A Delsarte–Yudin test of 3 mutually unbiased real bases in dimension 4 as a ground state of 1/r² on ℝP³

N = 12 undirected axes in ℝ⁴ act as classical particles. Two at an angle θ have the distance r = sin θ. (As unit quaternions they are orientations of a rigid body, and θ is half the rotation angle.) The energy E sums 1/r² over all 66 pairs, and E₀ is its minimum. The candidate is all 3 mutually unbiased bases that are known to exist here.

Bounds are rounded outwards (lower ones down, upper ones up).

A vector is orthogonal to the 3 others of its basis, and has squared overlap 1/4 with the 8 in other bases.

With t = cos²θ, a pair has f(t) = 1/(1 − t). The zonal polynomials of ℝP³ are P₁ = (4t − 1)/3, P₂ = (16t² − 12t + 1)/5, P₃ = (64t³ − 80t² + 24t − 1)/7, … Decimals are calculated from unrounded values, and then rounded.
t | partners n | f | P₁ | P₂ | P₃
0 | 3 | 1 | −1/3 | 1/5 | −1/7
1/4 | 8 | 4/3 | 0 | −1/5 | 1/7
So E/N = ½ Σ n f = 41/6. The candidate's structure factors S_k = 1 + Σ n P_k are S₁ = 0, S₂ = 0, S₃ = 12/7, so it's a 2-design. Any configuration's S_k are sums of squares, and for h = Σ c_k P_k,
2E/N = 12c₀ − h(1) + Σ n (f − h) + Σ_(k≥1) c_k S_k.
A bound needs h ≤ f and c₁, c₂, … ≥ 0.

Equality needs h to touch f at each of the candidate's values of t, tangentially except at 0. That takes degree 2, which the design's strength covers. The divided differences of f at 0, 1/4, 1/4 are
order 0: 1, 4/3, 4/3
order 1: 4/3, 16/9
order 2: 16/9
Newton's products expand as
t = 1/4 + (3/4) P₁
t(t − 1/4) = 1/16 + (3/8) P₁ + (5/16) P₂
So h = 13/9 + (5/3) P₁ + (5/9) P₂. The slack f − h = (16/9)t(t − 1/4)²/(1 − t) is nonnegative on [0, 1).

Hence E₀/N ≥ (12c₀ − h(1))/2 = (12 × 13/9 − 11/3)/2. Both slack sums vanish exactly on the candidate, so it is a ground state, and 6.83333 ≤ E₀/N ≤ 6.83334. Newton's products have no negative coefficient on P₁, P₂, …, so the proof works for every f with nonnegative derivatives: the candidate is universally optimal in Cohn and Kumar's sense.

Lower degrees give 6.72 (degree 1, contacts at 0.182).